A moment bootstrap for the t–J model on the square lattice at n = 4/5

Spin-½ electrons move on an infinite two-dimensional lattice, and the operators c are projected so that no site is doubly occupied. The bond vectors, in the lattice basis, are (1,0), (0,1). Each site has four bonds.

  H = Σ_bonds [−t T_ij + J(S_i·S_j − (1/4) n_i n_j)],

with T_ij = Σ_σ (c†_iσ c_jσ + h.c.), n_i = n_i↑ + n_i↓ and S_i the spin at i. Here t = 1 and J = 2. There are n = 4/5 electrons per site, and e is the ground-state energy per site. Which families of operators raise the lower bound on e most?

Bounds on e are rounded outwards (lower ones down, upper ones up), and a tiny safety margin can shift even round values. Gaps and percentages come from the rounded bounds.

For any operators O_a, the matrix ⟨O_a† O_b⟩ is positive semidefinite. The expectation values (moments) of a ground state averaged over the symmetries of H obey this. So the least energy of all symmetric moments that do, and that have the given density, is a lower bound, which a sum of squares certifies. Sites are named by position, so 10 is the site at (1,0). The equation of motion
  [c↑(11), H] = −[c↑(01) + c↑(10) + c↑(12) + c↑(21)] − 0.5 [n(01) + n(10) + n(12) + n(21)] c↑(11) + ([S(01) + S(10) + S(12) + S(21)]·σ c(11))↑ + 0.5 n(11) [c↑(01) + c↑(10) + c↑(12) + c↑(21)] − (S(11)·σ [c(01) + c(10) + c(12) + c(21)])↑
suggests which O to try, with σ the Pauli matrices.

Positive density matrices on single bonds, kept throughout, give e ≥ −3.2001. At that optimum the amplitudes g = ⟨c†_i↑ c_j↑⟩ around a site have Σg² = 4 × 0.017² ≈ 0.001, within Pauli's limit ⟨n↑⟩(1 − ⟨n↑⟩) = 0.400 × 0.600 ≈ 0.240. Operators are taken from windows: those of radius 0 to 6, counted in bonds, around the site 00 hold 1, 5, 13, 25, 41, 61 and 85 sites. Taking as O every c_i and c†_i in the largest window gains nothing at this precision. That optimum has Σg² = 4 × 0.0043² ≈ 0.00007. The site is empty, spin up or spin down with probabilities 0.200, 0.400 and 0.400, and Cauchy–Schwarz limits Σg² to 0.200 × 0.400 ≈ 0.080.

Upper bounds come from trial states. Uncorrelated sites, filled at random, have energy −0.64. A Fermi sea with one fixed spin direction on each site in a quadrupled cell (a net spin of 0.08 per site, densities that differ by up to 0.49 on equivalent sites) gives e ≤ −1.3451. Separate strips holding 7/8 of the bonds, in matrix-product states of bond dimension 120, give e ≤ −1.8161. Large domains of trial states with densities 1/2 and 1 give e ≤ −1.8458. A gap is the distance from a lower bound to −1.8458, relative to the energy −0.64 + 1.8458 = 1.2058 gained over the uncorrelated sites.

Each round now tries every remaining family and keeps the best. One-site operators fill the window of radius 3, and the others that of radius 2, which has 16 bonds. Here a pair i, j is a bond; a triple i, j, k is any three connected sites; l is two bonds from i; ñ_i = n_i − 2/3. Adjoints and all spin components are included. The 4-site ρ is the density matrix of the sites 00 01 10 11. A ground state also has ⟨[H, O]⟩ = 0, which is tried for number-conserving O of low degree whose equation needs no new moments. Each entry is the rise of the rounded lower bound, in percent of the distance 1.3543 from −3.2001 to the upper bound, and 0 stands for anything under 0.05.
family | new moments at first | round 1 | round 2 | round 3 | round 4 | round 5
{n_i, S_i, c†_i c_j} | 99 | 0 | 0.5 | 0 | 0 | 0
c_i c_j | 24 | 0 | 0 | 0 | 0 | 0
ñ_i c_j | 104 | 0 | 4.1 | kept | kept | kept
S_i c_j | 135 | 67.2 | kept | kept | kept | kept
S_i S_j | 33 | 42.6 | 0 | 0 | 0 | 0
ñ_i ñ_j c_k | 622 | 0 | 0 | 0.6 | 1.1 | 0.8
c_i c_j c_k | 264 | 0 | 0 | 5.4 | kept | kept
c†_i c_l | 97 | 0 | 0 | 0 | 0 | 0
4-site ρ | 24 | 45.7 | 3.6 | 4.2 | 1.2 | kept
⟨[H, O]⟩ = 0 | 0 | no equations | no equations | no equations | no equations | no equations
Once ñ_i c_j is in, the gain from c_i c_j c_k grows from 0% to 5.4%. Once S_i c_j is in, the gain from ñ_i c_j grows from 0% to 4.1%. Most of what S_i S_j offered in round 1 is also supplied by S_i c_j. Most of what 4-site ρ offered in round 1 is also supplied by S_i c_j.

In the ladder each row adds to those above it. The last columns are some uncertified means at one optimum. Sums and limits use their unrounded values.
added | moments | largest matrix | seconds for this solve alone | lower bound | gap | T_ij | S_i·S_j | n_i n_j | Σg² | its Cauchy–Schwarz limit
bonds only | 4 | 2 | <0.1 | −3.2001 | 112% | 0.066 | −0.575 | 0.767 | 0.001 | 0.080
c_i | 51 | 85 | 0.1 | −3.2001 | 112% | 0.017 | −0.594 | 0.791 | 0.00007 | 0.080
S_i c_j | 186 | 117 | 0.6 | −2.2902 | 37% | 0.242 | −0.285 | 0.667 | 0.015 | 0.080
ñ_i c_j | 334 | 149 | 1 | −2.2352 | 32% | 0.246 | −0.272 | 0.656 | 0.015 | 0.080
c_i c_j c_k | 556 | 149 | 2 | −2.1621 | 26% | 0.254 | −0.252 | 0.647 | 0.016 | 0.080
4-site ρ | 564 | 149 | 2 | −2.1456 | 25% | 0.243 | −0.251 | 0.656 | 0.015 | 0.080
ñ_i ñ_j c_k | 1325 | 251 | 9 | −2.1350 | 24% | 0.237 | −0.250 | 0.659 | 0.014 | 0.080
all the others at once | 1672 | 251 | 12 | −2.1250 | 23% | 0.249 | −0.244 | 0.652 | 0.015 | 0.080
A spin with four neighbours has Σ_j S_i·S_j ≥ −1.5. In the row 'c_i', a site holds a spin with probability 0.800, which allows −1.200, yet the sum is −2.374. The later rows respect this to 0.01.

From the bound −2.1350 after round 5, leaving out S_i c_j costs 0.3663; c_i costs 0.3600; ñ_i c_j costs 0.0648; c_i c_j c_k costs 0.0344; 4-site ρ costs 0.0128; ñ_i ñ_j c_k costs 0.0106.

The gap 0.2792 of the best bound splits among the terms of H by the difference of their uncertified means:
term | coefficient per site | mean in the bound | in the best trial state | part of the gap
T_ij | −2 | 0.249 | 0.154 | 0.190
S_i·S_j | 4 | −0.244 | −0.213 | 0.124
n_i n_j | −1 | 0.652 | 0.687 | −0.035

Result: −2.1250 ≤ e ≤ −1.8458, a gap of 23%. The best single-domain mean-field energy found, −1.3451, is too high by 0.5007 to 0.7799.